Ising model on the tetragonal hyperhoneycomb net, with J₁, J₁′, J₂ and J₂′

The infinite tetragonal hyperhoneycomb net has sites (0,1,−1), (0,0,0), (0,0,2), (1,0,3), repeated with periods (2,0,0), (0,2,0) and (1,1,6), with metric R² = 3x² + 3y² + z². Each site has a spin σ = ±1, and H = Σ J σᵢσⱼ, counting each pair once, with couplings labelled by symmetry class.

class | R² | example | pairs per site
1 | 4 | (0,1,−1) to (0,0,0), Δz = ±1 | 1
1′ | 4 | (0,0,0) to (0,0,2), Δz = ±2 | 1/2
2 | 12 | (0,0,0) to (1,0,3), Δz = ±3 | 2
2′ | 12 | (0,0,0) to (0,2,0), ends share 1 class-1 neighbour | 1

Bound the ground-state energy per site, E₀, for (J₁, J₁′, J₂, J₂′) = (5, −4, −2, 5), (3, −1, −1, 1), (2, 2, 1, 2) and (3, 1, 1, 1).

With spatial averages C = ⟨σᵢσⱼ⟩, the energy per site is E = J₁C₁ + (1/2)J₁′C₁′ + 2J₂C₂ + J₂′C₂′. An inequality that holds in every state of a small cluster can be averaged over all the cluster's symmetry images. That makes it a linear constraint on these moments in any configuration, periodic or not. Below, a, b, c, … are the values on a cluster's sites, in order, and brackets give the classes of their pairs. Each step adds a constraint that the last optimum violates, and minimizes E again. The steps were picked from a wider search, with the final certificate known.

For (5, −4, −2, 5), E = 5C₁ − 2C₁′ − 4C₂ + 5C₂′. Term by term, E ≥ −16 at the moments (C₁, C₁′, C₂, C₂′) = (−1, 1, 1, −1).
On the triangle a (0,1,−1), b (0,0,0), c (0,2,0) [ab, ac in class 1; bc in 2′], ⟨(a+b+c)²⟩ = 3 + 4C₁ + 2C₂′ ≥ 1, as the sum is odd, so L₁ = 1 + 2C₁ + C₂′ ≥ 0. It was −2 at the last optimum; now linear programming gives E ≥ −11 at (0, 1, 1, −1).
On the equilateral triangle a (0,1,−3), b (0,0,0), c (0,2,0) [ab, ac in 2; bc in 2′], (b+c−a)² ≥ 1 gives L₂ = 1 − 2C₂ + C₂′ ≥ 0. It was −2; now E ≥ −7 at (0, 1, 0, −1).
The certificate is E + 7 = (5/2)L₁ + 2L₂ + 2(1 − C₁′) + (1/2)(1 + C₂′), in which no term is negative. From above, a search of periodic cells suggests σ = −1 only where x − y ≡ 0, 3 mod 4 (8-site cell). Per cell 4 of 8, 0 of 4, 8 of 16 and 8 of 8 pairs are antiparallel, which matches the optimum, so E₀ = −7.
Relative to the ordering energy (a uniformly random configuration’s energy minus this one’s), 7, the gap went 129%, 57%, 0, and dropping one constraint reopens it to 71% (L₁) or 57% (L₂). The simpler choice of σ = −1 only where z ≡ 2 mod 3 (4-site cell) has moments (−1, −1, 1, 1), so the certificate's nonzero terms are 1 − C₁′ = 2 and 1 + C₂′ = 2, and it lies 2·2 + (1/2)·2 = 5 above the lower bound.

For (3, −1, −1, 1), E = 3C₁ − (1/2)C₁′ − 2C₂ + C₂′. With L₁ and L₂, E ≥ −9/2 at (−1, 1, 1, 1).
On (0,1,−1), (0,0,0), (0,0,2) [ab in 1; bc in 1′; ac in 2], (a+b−c)² ≥ 1 gives L₃ = 1 + C₁ − C₁′ − C₂ ≥ 0. It was −2; now E ≥ −7/2 at (−1, −1, 1, 1).
The certificate is E + 7/2 = L₁ + (1/2)L₃ + (1/2)(1 + C₁) + (3/2)(1 − C₂). Take σ = −1 only where z ≡ 2 mod 3 (4-site cell). Per cell 4 of 4, 2 of 2, 0 of 8 and 0 of 4 pairs are antiparallel, which matches the optimum, so E₀ = −7/2.
Relative to the ordering energy, 7/2, the gap went 29%, 0, and dropping one constraint reopens it to 14% (L₁) or 29% (L₃). For general couplings the multipliers are J₂′ on L₁, −J₁′/2 on L₃, (2J₁ + J₁′ − 4J₂′)/2 on (1 + C₁) and (J₁′ − 4J₂)/2 on (1 − C₂). Varying J₂ alone, the proof holds for J₂ ≤ −1/4. Above −1/4 the structure is beaten by σ = −1 only where z ≡ 1 mod 2 (4-site cell), with moments (−1, 1, −1, 1).

For (2, 2, 1, 2), E = 2C₁ + C₁′ + 2C₂ + 2C₂′. With L₁ to L₃, E ≥ −5 at (0, −1, −1, −1).
On the sites of L₂, (a+b+c)² ≥ 1 gives L₄ = 1 + 2C₂ + C₂′ ≥ 0. It was −2; now E ≥ −3 at (−1, −1, −1, 1).
The certificate is E + 3 = L₁ + L₄ + (1 + C₁′). Take σ = −1 only where x + y + z ≡ 0 mod 4 (8-site cell). Per cell 4 of 8, 4 of 4, 8 of 16 and 8 of 8 pairs are antiparallel, and the moments are (0, −1, 0, −1), so E₀ = −3.
Relative to the ordering energy, 3, the gap went 67%, 0, and dropping one constraint reopens it to 67% (L₁) or 67% (L₄). The simpler choice of σ = −1 only where z ≡ 1 mod 2 (4-site cell) has moments (−1, 1, −1, 1), so the certificate's nonzero term is 1 + C₁′ = 2, and it lies 2 above the lower bound.

For (3, 1, 1, 1), E = 3C₁ + (1/2)C₁′ + 2C₂ + C₂′. With L₁ to L₄, E ≥ −9/2 at (−1, −1, −1, 1).
On the sites of L₃, (a+b+c)² ≥ 1 gives L₅ = 1 + C₁ + C₁′ + C₂ ≥ 0. It was −2; now E ≥ −7/2 at (−1, 1, −1, 1).
The certificate is E + 7/2 = L₁ + (1/2)L₅ + (1/2)(1 + C₁) + (3/2)(1 + C₂). Take σ = −1 only where z ≡ 1 mod 2 (4-site cell). Per cell 4 of 4, 0 of 2, 8 of 8 and 0 of 4 pairs are antiparallel, which matches the optimum, so E₀ = −7/2.
Relative to the ordering energy, 7/2, the gap went 29%, 0, and dropping one constraint reopens it to 14% (L₁) or 29% (L₅). As C₁′ = 1 + L₅ − (1 + C₁) − (1 + C₂), and C₁′ ≤ 1 always, any configuration within ε of E₀ has 1 − 2ε ≤ C₁′ ≤ 1.

The searches whose results were kept took 0.6 s.